The ground-state spin of Mn₁₀Fe₄ as a 14-site fragment of the face-centred cubic lattice

Sites 1…5, 10…14 are Mn³⁺ (s = 2); sites 6, 7, 8, 9 are Fe³⁺ (s = 5/2). H = Σ J Sᵢ·Sⱼ over 29 bonds (model values, cm⁻¹):
J = 10 on 1–8, 3–9, 4–6, 5–7, 6–12, 7–14, 8–10, 9–11
J = 4 on 1–4, 1–10, 1–12, 2–4, 2–5, 2–10, 2–11, 2–13, 3–5, 3–11, 3–14, 4–10, 4–12, 4–13, 5–11, 5–13, 5–14, 10–12, 10–13, 11–13, 11–14
Without diagonalizing, which total spin from 0 to 30 has the least energy E(S)? M is the total Sᶻ.

Bounds are rounded outwards (lower ones down, upper ones up). Differences and the percentage come from the printed bounds.

Lieb–Mattis fails on the loop 1–4–10–1, with its 3 antiferromagnetic bonds. A best collinear state turns 2, 3, 4, 7, 8, 11, 12 down and frustrates 1–10, 2–4, 2–11, 3–11, 4–12, 5–13, 5–14, 10–13, for an energy −736 + 2×128 = −480 and |M| = 0.

S(A) sums the spins on the sites A, and a ⊗ b → c gives the sizes of two spins and of their sum. In a coupled state Sᵢ acts as gᵢS(A) (projection theorem), with g = 1 at first. Joining A to B adds the energy K times the product S(A)·S(B), where K = Σ J gᵢgⱼ over the bonds between them:
  Align S(1,10) to 4: g = 1/2, inner bonds 4×4 = 16.
  Align S(3,11) to 4: g = 1/2, inner bonds 4×4 = 16.
  Align S(4,12) to 4: g = 1/2, inner bonds 4×4 = 16.
  Align S(5,14) to 4: g = 1/2, inner bonds 4×4 = 16.
  S₂ with S₁₃, 2 ⊗ 2 → 0: product (0 − 6 − 6)/2 = −6, K = 4, energy −24.
  S(5,14) with S₇, 4 ⊗ 5/2 → 3/2: product (3.75 − 20 − 8.75)/2 = −12.5, K = 2×10×(1/2) = 10, energy −125; g scales by (20 − 12.5)/3.75 = 2 and −1.
  S(4,12) with S₆, 4 ⊗ 5/2 → 3/2: product (3.75 − 20 − 8.75)/2 = −12.5, K = 2×10×(1/2) = 10, energy −125; g scales by (20 − 12.5)/3.75 = 2 and −1.
  S(4,6,12) with S₈, 3/2 ⊗ 5/2 → 4: product (20 − 3.75 − 8.75)/2 = 3.75, K = 0, energy 0; g scales by (3.75 + 3.75)/20 = 3/8 and 5/8.
  S(3,11) with S(5,7,14), 4 ⊗ 3/2 → 5/2: product (8.75 − 20 − 3.75)/2 = −7.5, K = 4×4×(1/2) = 8, energy −60; g scales by (20 − 7.5)/8.75 = 10/7 and −3/7.
  S(1,10) with S(4,6,8,12), 4 ⊗ 4 → 0: product (0 − 20 − 20)/2 = −20, K = 4×4×(3/8)×(1/2) + 2×10×(1/2)×(5/8) = 9.25, energy −185.
  S(3,5,7,11,14) with S₉, 5/2 ⊗ 5/2 → 0: product (0 − 8.75 − 8.75)/2 = −8.75, K = 2×10×(5/7) = 100/7, energy −125.
So min E ≤ 4×16 − 24 − 3×125 − 60 − 185 = −580, with S = 0. A matrix-product state certifies E(0) ≤ −588.09. Any sector with a lower bound above that is out.

Split H − 22M into solvable pieces, whose minima add up to a lower bound. M′ is a piece's own M:
  4 S₁·S₈ − 10M′ is least at 2 ⊗ 5/2 → 3/2: 4×(−5.5) − 10×(3/2) = −37; likewise S₃·S₉, S₆·S₁₂ and S₇·S₁₄
  −4 S₂·S₁₃ − 2M′ is least at 2 ⊗ 2 → 4: 4×(−4) − 2×4 = −24
  2 S₄·S₆ − 3M′ is least at 2 ⊗ 5/2 → 1/2: 2×(−7) − 3×(1/2) = −15.5; likewise S₅·S₇, S₈·S₁₀ and S₉·S₁₁
  2 S₄·S(1,6) is least at 2 ⊗ 9/2 → 5/2: 2×(−11) = −22; likewise S₅·S(3,7), S₁₀·S(8,12) and S₁₁·S(9,14)
  2 S(1,8,10)² − 6M′ is least at spin 1/2: 2×0.75 − 6×(1/2) = −1.5; likewise S(3,9,11)², S(4,6,12)² and S(5,7,14)²
  2 S(2,4,10,13)² − 10M′ is least at spin 2: 2×6 − 10×2 = −8; likewise S(2,5,11,13)²
  2 S(1,6)·S(4,12) − 3M′ is least at 9/2 ⊗ 4 → 1/2: 2×(−22) − 3×(1/2) = −45.5; likewise S(1,10)·S(8,12), S(3,7)·S(5,14) and S(3,11)·S(9,14)
Bonds in several pieces get their full J: 2×2 = 4 on 1–4, 1–12; 2×4 + 2 = 10 on 1–8; 2×4 − 4 = 4 on 2–13; 4 + 3×2 = 10 on 4–6 (and bonds equivalent by symmetry). The pieces' fields total 10 + 6 + 2×3 = 22 on 1, 3…12, 14; 2×10 + 2 = 22 on 2, 13. Subtract the squares' s(s+1) terms, 262. The sum is −4×37 − 24 − 4×15.5 − 4×22 − 4×1.5 − 2×8 − 4×45.5 − 262 = −788, so at M = S, E(S) ≥ −788 + 22S. That reaches −588.09 at S ≈ 9.09, and excludes S ≥ 10.

A moment bound minimizes ⟨H⟩ requiring only ⟨O†O⟩ ≥ 0 for spin polynomials O of a given degree (at degree 3, scalars and vectors on connected sites), and that S² acts as S(S+1) in the moments used. Optimality adds two facts about a sector's lowest state: ⟨[H, Sᵢ·Sⱼ×Sₖ]⟩ = 0, and ⟨[O, [H, O]]⟩ ≥ 0 for O = Σ c Sᵢ·Sⱼ. Certified bounds on E(S) (costs are for S = 0), with a dash where one wasn't run:
S | multiplets | degree 1 (19 moments, <0.1 s) ≥ | degree 2 (545, 0.6 s) ≥ | + optimality (545, 1 s) ≥ | + degree 3 (2893, 12 s) ≥ | trial ≤
0 | 1.3×10⁷ | −699.66 | −588.29 | −588.29 | −588.10 | −588.09
1 | 3.9×10⁷ | −701.89 | −588.22 | −587.86 | −586.58 | −586.50
2 | 6.1×10⁷ | −703.87 | −588.04 | −587.21 | – | −583.70
3 | 7.8×10⁷ | −704.64 | −586.89 | – | – | –
4 | 8.9×10⁷ | −702.24 | −583.15 | – | – | –
5 | 9.4×10⁷ | −696.50 | −574.51 | – | – | –
6 | 9.3×10⁷ | −687.43 | −562.03 | – | – | –
7 | 8.7×10⁷ | −675.03 | −546.06 | – | – | –
8 | 7.8×10⁷ | −659.30 | −526.68 | – | – | –
9 | 6.6×10⁷ | −640.25 | −503.92 | – | – | –
The spins not listed are already excluded.

Degree 1 removes none; degree 2 removes S = 2 to 9; optimality removes S = 1. E(0) is enclosed to 0.01 cm⁻¹ (0.0017% of 588.09). So the ground state has S = 0, as the collinear state suggests. The lowest level of another spin lies between −587.21 + 588.09 = 0.88 and −586.5 + 588.1 = 1.6 cm⁻¹ higher.

Uncertified, symmetrized ⟨Sᵢ·Sⱼ⟩ at S = 0 in the last relaxation (trial state in brackets), for one bond of each symmetry class: −4.19 (−4.19) on 1–4, −6.17 (−6.17) on 1–8, 4.00 (4.00) on 1–10, −4.19 (−4.19) on 1–12, 0.00 (0.00) on 2–4, −6.00 (−6.00) on 2–13, −6.17 (−6.17) on 4–6, −4.19 (−4.19) on 4–10.